When does the tail 1/r⁵ − 1/r¹⁰ outside a hard core first bind in the s wave? Pointwise and averaged bounds

Take H = −∇² − g v(r) (ħ = 1, mass ½) in the continuum in three dimensions, with v(r) = 1/r⁵ − 1/r¹⁰ outside a hard core at r = 1, where the wavefunction vanishes. Bound states with ℓ = 0 appear at g = g₁, g₂, …. Write the radial function at zero energy as f/r, and bound g₁ by iterating from f₀ = 1 − 1/r². Compare the start 1 − 1/r⁴, and the case of ℓ = 1.

Bounds are rounded outwards (lower ones down, upper ones up), and Temple's parameter ρ is rounded down. Errors and gaps come from the printed numbers.

Let h = Gf be the bounded solution of −h″ = v f with h(1) = 0. G has a positive kernel and eigenvalues 1/gⱼ, so g₁ lies between the extremes of f/Gf for any positive f (Collatz–Wielandt). Put fₙ₊₁ = Gfₙ.

v f₀ = 1/r⁵ − 1/r⁷ − 1/r¹⁰ + 1/r¹²
f₁ = 179/3960 − 1/(12r³) + 1/(30r⁵) + 1/(72r⁸) − 1/(110r¹⁰)
f₀/f₁ has an interior minimum just above 20.85 at r ≈ 2.2, and has its maximum, from the slopes, 2/(25/396) = 792/25 = 31.68 at r = 1. Then f₂, f₃ and f₄ are found in the same way, but not written out.

G is symmetric, so aᵢ₊ⱼ = ∫₁^∞ v fᵢ fⱼ dr depends only on i + j, and each aₖ/aₖ₊₁ is a Rayleigh quotient above g₁.
a₀ = 1/4 − 1/3 + 1/8 − 1/9 + 2/11 − 1/13 = 365/10296 ≈ 0.03545066
a₁ = 143575/88640244 ≈ 0.001619750, a₀/a₁ = 16340247/746590 ≈ 21.88651
a₂ ≈ 0.000074264259, a₁/a₂ ≈ 21.81062
a₃ ≈ 3.4068418×10⁻⁶, a₂/a₃ ≈ 21.79856
a₄ ≈ 1.5630351×10⁻⁷, a₃/a₄ ≈ 21.79632

Temple's inequality needs a number ρ ≤ g₂. Here Tr G = ∫₁^∞ r v (1 − 1/r) dr = 5/72 ≈ 0.069444, so g₁ ≤ a₁/a₂ ≤ 21.82 gives g₂ ≥ 1/(5/72 − 1/21.82) ≥ 42.3. With ρ = 42.3, g₁ ≥ (ρaₖ₊₁ − aₖ)/(ρaₖ₊₂ − aₖ₊₁) if the numerator is positive, and k = 0 gives about 0.0330647/0.00152163. The row for fₙ gives the extremes of fₙ₋₁/fₙ, and then Temple's lower and Rayleigh's upper bound from the unrounded moments up to a₂ₙ, each pair with its relative gap.

iterate | least ratio | greatest | gap/g₁ | Temple | Rayleigh | gap/g₁
f₁ | 20.85 | 31.7 | 50% | 21.729 | 21.811 | 0.38%
f₂ | 21.55 | 22.47 | 4.2% | 21.7939 | 21.79633 | 0.011%
f₃ | 21.725 | 21.90 | 0.80% | 21.795683 | 21.795782 | 0.00045%
f₄ | 21.779 | 21.816 | 0.17% | 21.7957538 | 21.7957583 | 0.000021%

A validated node count gives 21.79575713 < g₁ < 21.79575714, and g₂ ≈ 103.0. Measured from the middle of that interval, the last step divided the least ratio's error by 4.2 and Rayleigh's by 21. Knowing g₂ ≥ 102 would raise Temple's bound at f₂ to 21.795713, and cut its error from 0.0085% to 0.00020%.

Starting instead from f₀ = 1 − 1/r⁴:
v f₀ = 1/r⁵ − 1/r⁹ − 1/r¹⁰ + 1/r¹⁴
f₁ = 95/1638 − 1/(12r³) + 1/(56r⁷) + 1/(72r⁸) − 1/(156r¹²)
f₀/f₁ has its minimum 1/(95/1638) = 1638/95 ≈ 17.242 at r = ∞, and has its maximum, from the slopes, 4/(85/936) = 3744/85 ≈ 44.047 at r = 1. Indeed f₀ − (1638/95)f₁ = z³(1 − z)(546 + 166z + 166z² + 166z³ + 49z⁴ − 42z⁵ − 42z⁶ − 42z⁷ − 42z⁸)/380 ≥ 0, with z = 1/r.
v f₁ = 95/(1638r⁵) − 1/(12r⁸) − 95/(1638r¹⁰) + 1/(56r¹²) + 7/(72r¹³) − 53/(2184r¹⁷) − 1/(72r¹⁸) + 1/(156r²²)
f₂ = 77339/27567540 − 95/(19656r³) + 1/(504r⁶) + 95/(117936r⁸) − 1/(6160r¹⁰) − 7/(9504r¹¹) + 53/(524160r¹⁵) + 1/(19584r¹⁶) − 1/(65520r²⁰)
f₁/f₂ has its minimum (95/1638)/(77339/27567540) = 1598850/77339 ≈ 20.673 at r = ∞, and has its maximum, from the slopes, (85/936)/(678775/176432256) = 3204432/135755 ≈ 23.605 at r = 1.
a₀ = 1/4 − 1/4 − 1/9 + 1/12 + 2/13 − 1/17 = 535/7956 ≈ 0.06724485
a₁ ≈ 0.0029861111, a₀/a₁ ≈ 22.51920
a₂ ≈ 0.00013613400, a₁/a₂ ≈ 21.93509
So a₁/a₂ gives g₁ ≤ 21.94, an error of 0.66% instead of 0.070%, and f₁/f₂ lies between 20.6 and 23.7, a gap of 14% instead of 4.2%.

For ℓ = 1, the radial function is f/r², −h″ + 2h′/r = v f with h(1) = 0, and aᵢ₊ⱼ = ∫₁^∞ v fᵢ fⱼ dr/r². From f₀ = 1 − 1/r²:
v f₀ = 1/r⁵ − 1/r⁷ − 1/r¹⁰ + 1/r¹²
f₁ = 173/6435 − 1/(18r³) + 1/(40r⁵) + 1/(88r⁸) − 1/(130r¹⁰)
f₀/f₁ has an interior minimum just above 35.5 at r ≈ 2.6, and has its maximum, from the slopes, 2/(95/3432) = 6864/95 ≈ 72.253 at r = 1.
v f₁ = 173/(6435r⁵) − 1/(18r⁸) − 97/(51480r¹⁰) + 53/(792r¹³) − 17/(520r¹⁵) − 1/(88r¹⁸) + 1/(130r²⁰)
f₂ = 338225/480648168 − 173/(115830r³) + 1/(972r⁶) + 97/(4530240r⁸) − 53/(121968r¹¹) + 17/(108160r¹³) + 1/(26752r¹⁶) − 1/(49140r¹⁸)
f₁/f₂ has its minimum (173/6435)/(338225/480648168) = 64609272/1691125 ≈ 38.205 at r = ∞, and has its maximum, from the slopes, (95/3432)/(1391375/2169078912) = 12008304/278275 ≈ 43.153 at r = 1.
a₀ = 1/6 − 1/4 + 1/10 − 1/11 + 2/13 − 1/15 = 37/2860 ≈ 0.01293706
a₁ ≈ 0.00031684333, a₀/a₁ ≈ 40.83110
a₂ ≈ 7.8676009×10⁻⁶, a₁/a₂ ≈ 40.27191
a₃ ≈ 1.9599055×10⁻⁷, a₂/a₃ ≈ 40.14276
a₄ ≈ 4.8864130×10⁻⁹, a₃/a₄ ≈ 40.10929
Tr G² = 21575/31284792 ≈ 0.00068963 and g₁ ≤ a₁/a₂ ≤ 40.28 allow ρ = 116. Temple's quotient at f₂ is about 0.0000148673/(3.70833×10⁻⁷), so the moments give 40.0916 ≤ g₁ ≤ 40.110, while f₁/f₂ lies between 38.2 and 43.2. These gaps are 0.046% and 12% of the node count's g₁ ≈ 40.10.